Magnetization steps of spins 1 on a ring of 4 linked triangles

All 12 sites have spin s = 1. H = Σ J Sᵢ·Sⱼ over 16 bonds:
J = 1 on 1–2, 1–3, 1–12, 2–3, 3–4, 4–5, 4–6, 5–6, 6–7, 7–8, 7–9, 8–9, 9–10, 10–11, 10–12, 11–12
Bound the lowest energy E(S) of each total spin. With M the total Sᶻ, which M are provably the ground state's in H − hM?

Bounds on E(S) are rounded outwards (lower ones down, upper ones up). Gaps, steps and percentages come from the printed numbers.

The polarized state has E(12) = 16×1 = 16. A magnon Σ uᵢS⁻ᵢ lowers this by ε if εuᵢ = Σⱼ J sⱼ(uᵢ − uⱼ). Here Σⱼ J sⱼ is 3 on {1,3,4,6,7,9,10,12} and 2 on {2,5,8,11}, which leads to ε(ε − 1)(ε − 3)⁴(ε − 4)(ε − 5)(ε² − 5ε + 2)² = 0. The largest ε is 5. With each spin split into 2s spins 1/2, magnons are bosons whose hard cores and SᶻSᶻ repulsion (J > 0) only raise the energy, so E(12 − k) ≥ 16 − 5k, and ε is the saturation field. A mode with this ε has u = 1 on {1,4,7,10} and −1 on {3,6,9,12}, and 0 elsewhere.

For S = 4, split H − M into solvable pieces, whose minima add up to a lower bound. S(A) sums the spins on the sites A, and a ⊗ b → c gives the sizes of two spins and of their sum. M′ is a piece's own M:
  S₁·S₁₂ is least at 1 ⊗ 1 → 0: −2; likewise S₃·S₄, S₆·S₇ and S₉·S₁₀
  0.5 S(1,2,3)² − M′ is least at spin 0: 0.5×0 − 1×0 = 0; likewise S(4,5,6)², S(7,8,9)² and S(10,11,12)²
The pieces' fields total 1 on every site. Subtract the squares' s(s+1) terms, 12. The sum is −4×2 − 12 = −20, so at M = S, E(S) ≥ −20 + S.

A moment bound minimizes ⟨H⟩ requiring only ⟨O†O⟩ ≥ 0 for spin polynomials O of a given degree (at degree 3, scalars and vectors on connected sites), and that S² acts as S(S+1) in the moments used. From degree 2 it also uses two facts about a sector's lowest state: ⟨[H, Sᵢ·Sⱼ×Sₖ]⟩ = 0, and ⟨[O, [H, O]]⟩ ≥ 0 for O = Σ c Sᵢ·Sⱼ. At S = 4 the sizes are 12 (<0.1 s), 321 (0.3 s) and 809 (1 s) moments. Certified bounds on E(S), with the pieces retuned for each S:
S | multiplets | magnons ≥ | pieces ≥ | degree 1 ≥ | degree 2 ≥ | degree 3 ≥ | trial ≤
11 | 11 | 11.000 | 11.000 | 0.751 | 10.709 | 10.997 | 11.000
10 | 66 | 6.000 | 6.000 | −3.333 | 5.910 | 6.213 | 6.267
9 | 274 | 1.000 | 1.000 | −6.917 | 1.602 | 1.896 | 2.006
8 | 869 | −4.000 | −4.000 | −10.001 | −2.213 | −1.916 | −1.761
7 | 2211 | −9.000 | −7.000 | −12.584 | −5.536 | −5.244 | −5.046
6 | 4642 | −14.000 | −10.000 | −14.666 | −8.365 | −8.097 | −7.872
5 | 8162 | −19.000 | −13.000 | −16.251 | −10.697 | −10.466 | −10.215
4 | 12,078 | −24.000 | −16.000 | −17.501 | −12.508 | −12.310 | −12.125
3 | 14,938 | −29.000 | −17.000 | −18.501 | −13.747 | −13.503 | −13.088
2 | 15,026 | −34.000 | −18.000 | −19.251 | −14.609 | −14.366 | −13.977
1 | 11,298 | −39.000 | −19.000 | −19.751 | −15.156 | −14.913 | −14.640
0 | 4213 | −44.000 | −20.000 | −20.001 | −15.408 | −15.114 | −14.986

Relative to the spectrum's width, about 16 + 14.986 = 30.986, the worst gaps to the trial energies are 94% for magnons (at S = 0), 16% for pieces (at S = 0), 33% for degree 1 (at S = 11), 2.1% for degree 2 (at S = 3) and 1.3% for degree 3 (at S = 3).

M = S is lowest wherever its trial energy − hS is below the lower bound − hS′ of every other spin S′. That proves these steps below saturation:
  M = 0 between h = 0 and −14.913 + 14.986 = 0.073
  M = 4 between h = −12.125 + 13.503 = 1.378 and −10.466 + 12.125 = 1.659
  M = 5 between h = −10.215 + 12.31 = 2.095 and −8.097 + 10.215 = 2.118
  M = 6 between h = −7.872 + 10.466 = 2.594 and −5.244 + 7.872 = 2.628
  M = 7 between h = −5.046 + 8.097 = 3.051 and −1.916 + 5.046 = 3.13
  M = 8 between h = −1.761 + 5.244 = 3.483 and 1.896 + 1.761 = 3.657
  M = 9 between h = 2.006 + 1.916 = 3.922 and 6.213 − 2.006 = 4.207
  M = 10 between h = 6.267 − 1.896 = 4.371 and 11 − 6.267 = 4.733
  M = 11 between h = 11 − 6.213 = 4.787 and 16 − 11 = 5
The widest of these, at 5/6 of the full M, spans 7.2% of the saturation field. The table leaves M = 1, 2 and 3 undecided.